Ising model on the fluorite lattice, with J₁, J₂, J₃ and J₃′

The infinite fluorite lattice has sites (0,0,0) of type A and (1,1,−1), (1,1,1) of type B, repeated with periods (2,2,0), (2,0,2) and (0,2,2), with metric R² = x² + y² + z². Each site has a spin σ = ±1, and H = Σ J σᵢσⱼ, counting each pair once, with couplings labelled by symmetry class.

class | R² | example | pairs per site
1 | 3 | (0,0,0) to (1,1,1), A–B | 8/3
2 | 4 | (−1,1,1) to (1,1,1), B–B | 2
3 | 8 | (−1,−1,1) to (1,1,1), B–B | 4
3′ | 8 | (0,0,0) to (2,2,0), A–A | 2

Bound the ground-state energy per site, E₀, for (J₁, J₂, J₃, J₃′) = (4, −1, 2, 3), (−3, −2, 2, −2), (−3, −1, 1, 2) and (5, −2, −2, 5).

With spatial averages C = ⟨σᵢσⱼ⟩, the energy per site is E = (8/3)J₁C₁ + 2J₂C₂ + 4J₃C₃ + 2J₃′C₃′. An inequality that holds in every state of a small cluster can be averaged over all the cluster's symmetry images. That makes it a linear constraint on these moments in any configuration, periodic or not. Below, a, b, c, … are the values on a cluster's sites, in order, and brackets give the classes of their pairs. Each step adds a constraint that the last optimum violates, and minimizes E again. The steps were picked from a wider search, with the final certificate known.

For (4, −1, 2, 3), E = (32/3)C₁ − 2C₂ + 8C₃ + 6C₃′. Term by term, E ≥ −80/3 at the moments (C₁, C₂, C₃, C₃′) = (−1, 1, −1, −1).
On the triangle a (0,0,0), b (−1,−1,1), c (1,1,1) [ab, ac in class 1; bc in 3], ⟨(a+b+c)²⟩ = 3 + 4C₁ + 2C₃ ≥ 1, as the sum is odd, so L₁ = 1 + 2C₁ + C₃ ≥ 0. It was −2 at the last optimum; now linear programming gives E ≥ −16 at (0, 1, −1, −1).
On the equilateral triangle a (0,0,0), b (2,2,0), c (2,0,2) [all pairs in class 3′], (a+b+c)² ≥ 1 gives L₂ = 1 + 3C₃′ ≥ 0. It was −2; now E ≥ −12 at (0, 1, −1, −1/3).
On (1,−1,1), (−1,1,1), (1,1,1) [ac, bc in 2; ab in 3], (a+b−c)² ≥ 1 gives L₃ = 1 − 2C₂ + C₃ ≥ 0. It was −2; now E ≥ −10 at (0, 0, −1, −1/3).
On (1,1,−1), (1,−1,1), (3,1,1) [all pairs in class 3], (a+b+c)² ≥ 1 gives L₄ = 1 + 3C₃ ≥ 0. It was −2; now E ≥ −80/9 at (−1/3, 1/3, −1/3, −1/3).
On the centred tetrahedron a (0,0,0), b (2,2,0), c (1,1,1), d (2,0,2), e (0,2,2) [ac, bc, cd, ce in 1; ab, ad, ae, bd, be, de in 3′], ⟨(a+b+c+d+e)²⟩ = 5 + 8C₁ + 12C₃′ ≥ 1, so L₅ = 1 + 2C₁ + 3C₃′ ≥ 0. It was −2/3; now E ≥ −68/9 at (−1/3, 1/3, −1/3, −1/9).
On the centred tetrahedron a (−1,−1,−1), b (1,1,−1), c (0,0,0), d (1,−1,1), e (−1,1,1) [ac, bc, cd, ce in 1; ab, ad, ae, bd, be, de in 3], ⟨(a+b+c+d+e)²⟩ = 5 + 8C₁ + 12C₃ ≥ 1, so L₆ = 1 + 2C₁ + 3C₃ ≥ 0. It was −2/3; now E ≥ −19/3 at (−1/2, 1/2, 0, 0).
On a (1,1,−1), b (0,0,0), c (1,−1,1), d (−1,1,1), e (1,1,1) [ab, bc, bd, be in 1; ae, ce, de in 2; ac, ad, cd in 3], ⟨(a+b+c+d−e)²⟩ = 5 + 4C₁ − 6C₂ + 6C₃ ≥ 1, so L₇ = 2 + 2C₁ − 3C₂ + 3C₃ ≥ 0. It was −1/2; now E ≥ −6 at (−1/2, 1/3, 0, 0).
The certificate is E + 6 = L₁ + 2L₅ + (5/3)L₆ + (2/3)L₇, in which no term is negative. From above, a search of periodic cells suggests σ = −1 only where 3x + z ≡ 0, 2 mod 8 (12-site cell). Per cell 24 of 32, 8 of 24, 24 of 48 and 12 of 24 pairs are antiparallel, which matches the optimum, so E₀ = −6.
Relative to the ordering energy (a uniformly random configuration’s energy minus this one’s), 6, the gap went 344%, 167%, 100%, 67%, 48%, 26%, 5.6%, 0, and dropping one constraint reopens it to 11% (L₁), 33% (L₅), 19% (L₆) or 5.6% (L₇). For general couplings the multipliers are 2J₁ − 2J₃ − J₃′ on L₁, 2J₃′/3 on L₅, (2J₂ + 6J₃ + J₃′ − 2J₁)/3 on L₆ and −2J₂/3 on L₇. Varying J₃′ alone, the proof holds for 0 ≤ J₃′ ≤ 4.

For (−3, −2, 2, −2), E = −8C₁ − 4C₂ + 8C₃ − 4C₃′. With L₁ to L₇, E ≥ −16 at (1, 1/3, −1/3, 1).
On the sites of L₁, (b+c−a)² ≥ 1 gives L₈ = 1 − 2C₁ + C₃ ≥ 0. It was −4/3; now E ≥ −32/3 at (1/3, 1/3, −1/3, 1).
On the sites of L₇, ⟨(a−b+c+d−e)²⟩ = 5 − 4C₁ − 6C₂ + 6C₃ ≥ 1, so L₉ = 2 − 2C₁ − 3C₂ + 3C₃ ≥ 0. It was −2/3; now E ≥ −88/9 at (1/3, 1/9, −1/3, 1).
On the sites of L₆, ⟨(a+b−c+d+e)²⟩ = 5 − 8C₁ + 12C₃ ≥ 1, so L₁₀ = 1 − 2C₁ + 3C₃ ≥ 0. It was −2/3; now E ≥ −28/3 at (1/2, 1/3, 0, 1).
The certificate is E + 28/3 = 2L₈ + (4/3)L₉ + (2/3)L₁₀ + 4(1 − C₃′). Take σ = +1 only at (1,1,1), (3,1,1), with periods (4,0,0), (0,4,0), (0,0,4) (12-site cell). Per cell 8 of 32, 8 of 24, 24 of 48 and 0 of 24 pairs are antiparallel, which matches the optimum, so E₀ = −28/3.
Relative to the ordering energy, 28/3, the gap went 71%, 14%, 4.8%, 0, and dropping one constraint reopens it to 14% (L₈), 7.1% (L₉) or 4.8% (L₁₀). For general couplings the multipliers are −2J₁ − 2J₃ on L₈, −2J₂/3 on L₉, (2J₁ + 2J₂ + 6J₃)/3 on L₁₀ and −2J₃′ on (1 − C₃′). Varying J₃′ alone, the proof holds for J₃′ ≤ 0. Above 0 the structure is beaten by σ = −1 only where x − z ≡ 0, 2 mod 8 (12-site cell), with moments (1/2, 1/3, 0, 0).

For (−3, −1, 1, 2), E = −8C₁ − 2C₂ + 4C₃ + 4C₃′. With L₁ to L₁₀, E ≥ −22/3 at (1, 1, 1, −1/3).
On (0,0,0), (2,2,0), (1,1,1) [ac, bc in 1; ab in 3′], (a+b−c)² ≥ 1 gives L₁₁ = 1 − 2C₁ + C₃′ ≥ 0. It was −4/3; now E ≥ −46/9 at (1/3, 1/3, −1/9, −1/3).
On the sites of L₅, ⟨(a+b−c+d+e)²⟩ = 5 − 8C₁ + 12C₃′ ≥ 1, so L₁₂ = 1 − 2C₁ + 3C₃′ ≥ 0. It was −2/3; now E ≥ −14/3 at (1/2, 1/3, 0, 0).
The certificate is E + 14/3 = 2L₈ + (2/3)L₉ + (4/3)L₁₂. Take σ = −1 only where x − z ≡ 0, 2 mod 8 (12-site cell). Per cell 8 of 32, 8 of 24, 24 of 48 and 12 of 24 pairs are antiparallel, which matches the optimum, so E₀ = −14/3.
Relative to the ordering energy, 14/3, the gap went 57%, 9.5%, 0, and dropping one constraint reopens it to 7.1% (L₉) or 9.5% (L₁₂). Dropping just L₈ costs nothing. The simpler choice of σ = −1 only where x + y − z ≡ 0, 1, 7 mod 8 (6-site cell) has moments (1/2, 0, 0, 0), so the certificate's nonzero term is L₉ = 1, and it lies (2/3)·1 = 2/3 above the lower bound.

For (5, −2, −2, 5), E = (40/3)C₁ − 4C₂ − 8C₃ + 10C₃′. With L₁ to L₁₂, E ≥ −22 at (−1, 1, 1, 1/3).
On the sites of L₁₁, (a+b+c)² ≥ 1 gives L₁₃ = 1 + 2C₁ + C₃′ ≥ 0. It was −2/3; now E ≥ −56/3 at (−1/2, 1, 1, 0).
The certificate is E + 56/3 = (5/3)L₅ + 5L₁₃ + 4(1 − C₂) + 8(1 − C₃). Take σ = +1 only at (0,0,0), (2,2,0), (2,0,2), with periods (4,0,0), (0,4,0), (0,0,4) (12-site cell). Per cell 24 of 32, 0 of 24, 0 of 48 and 12 of 24 pairs are antiparallel, which matches the optimum, so E₀ = −56/3.
Relative to the ordering energy, 56/3, the gap went 18%, 0, and dropping one constraint reopens it to 6.0% (L₅) or 18% (L₁₃). As C₃′ = (1/2)L₅ − (1/2)L₁₃, any configuration within ε of E₀ has −(1/10)ε ≤ C₃′ ≤ (3/10)ε.

The searches whose results were kept took 0.02 s, with candidate clusters and inequalities already listed.